A biaxial molecular magnet of spin 7/2 in a tilted field: bounds from sums of squares

A giant spin has the anisotropy D S_z² + E′(S_x² − S_y²), with D = 1 and E′ = 0.2, so that y is its easy axis and z its hard one. The Zeeman field is (10, 0, 0.8). On the 8 states of S = 7/2, with [S_x, S_y] = iS_z,
H = 0.2 S_x² − 0.2 S_y² + S_z² − 10 S_x − 0.8 S_z.
Bound the lowest eigenvalue E.

Bounds are rounded outwards (lower ones down, upper ones up). Gaps and percentages come from the printed numbers, unless stated otherwise.

A coherent state along the unit vector n has ⟨S_x²⟩ = 10.5 n_x² + 1.75, so ⟨H⟩ = 2.1 n_x² − 2.1 n_y² + 10.5 n_z² − 35 n_x − 2.8 n_z + 1.75. At n = (√0.9975, 0, 0.05), E ≤ −31.225. At the unrounded minimum the curvatures of ⟨H⟩/S are 7.615 and 14.80, so harmonic fluctuations would lower its −31.2256 by (√14.80 − √7.615)²/4, to −31.5213 (uncertified). With m the projection on the unrounded best n, the states m = 5/2 and 3/2 lie 11.2 and 22.0 above m = 7/2, and |⟨7/2|H|3/2⟩| ≈ 2.74. Mixing m ≥ 3/2 gives E ≤ −31.5624 and m ≥ −1/2 gives E ≤ −31.5701.

Berezin–Lieb. H is an integral over coherent-state projectors, which resolve the identity, of a function found by S_x → 4.5 n_x and S_x² → 4.5·5 n_x² − 2.25. So E is at least that function's minimum on the sphere. The function is 4.5 n_x² − 4.5 n_y² + 22.5 n_z² − 45 n_x − 3.6 n_z − 2.25. Adding 18 (n² − 1) and completing squares, E ≥ −2.25 − 18 − 22.5²/22.5 − 1.8²/40.5 ≥ −42.830.

Real squares. Adding 1.06 times the Casimir S_x² + S_y² + S_z² = 15.75 gives H + 16.695 = 1.26 S_x² + 0.86 S_y² + 2.06 S_z² − 10 S_x − 0.8 S_z. Completing each square, E ≥ −16.695 − 5²/1.26 − 0.4²/2.06 ≥ −36.614. Equality would need the sharp values S_x ≈ 3.97, S_y = 0 and S_z ≈ 0.194, against ΔS_y ΔS_z ≥ |⟨S_x⟩|/2 ≈ 1.985.

Complex squares are positive too, and bring in the commutators:
A = 1.26 S_x + 0.04 iS_y − 4.335, A†A = 1.5876 S_x² + 0.0016 S_y² − 10.9242 S_x − 0.0504 S_z + 18.792225,
B = 2.06 S_z − 1.33 iS_y − 0.38, B†B = 1.7689 S_y² + 4.2436 S_z² − 2.7398 S_x − 1.5656 S_z + 0.1444.
With 1.06 times the Casimir,
H + 16.695 = 1.26 S_x² + 0.86 S_y² + 2.06 S_z² − 10 S_x − 0.8 S_z = A†A/1.26 + B†B/2.06 + r S_y² − 4.335²/1.26 − 0.38²/2.06,
where r = 0.86 − 0.04²/1.26 − 1.33²/2.06 ≈ 4.1×10⁻⁵ > 0. So E ≥ −16.695 − 4.335²/1.26 − 0.38²/2.06 ≥ −31.680.

Diagonalization gives E ≤ −31.570173, which is about 0.345 below the best coherent state's −31.2256. Gaps are shares of that 0.345. The ground state's unrounded moments give ⟨A†A/1.26⟩ ≈ 0.081, ⟨B†B/2.06⟩ ≈ 0.028 and ⟨r S_y²⟩ ≈ 9.8×10⁻⁵. The harmonic estimate is too high by 14%. The best sums of squares of polynomials of degree d in the spin give these bounds, beside the (uncertified) moments of their dual solutions. Each row has its own certificate, which isn't printed, so d = 1 can beat the rounded squares above.
d | operators | E ≥ | gap | ⟨S_x²⟩ | ⟨S_y²⟩ | ⟨S_z²⟩ | ⟨S_x⟩ | ⟨S_z⟩ | time
1 | 4 | −31.679232 | 32% | 11.93 | 2.68 | 1.15 | 3.45 | 0.18 | 20 ms
2 | 9 | −31.570174 | 0.00029% | 12.06 | 2.41 | 1.28 | 3.46 | 0.18 | 50 ms
exact | – | −31.570174 | – | 12.06 | 2.41 | 1.28 | 3.46 | 0.18 | –

For other spins, with the linear terms multiplied by S/3.5, the energy, that scale and each method's gap are below. The row S = 7/2 uses the figures above, and the others unrounded ones.
S | E ≤ | scale | Berezin–Lieb | real squares | d = 1 | d = 2
7/2 | −31.570 | 0.345 | 3264% | 1462% | 32% | 0.00029%
7 | −128.437 | 0.743 | 2998% | 1390% | 15% | ≤0.01%
14 | −517.903 | 1.54 | 2875% | 1358% | 7.2% | ≤0.01%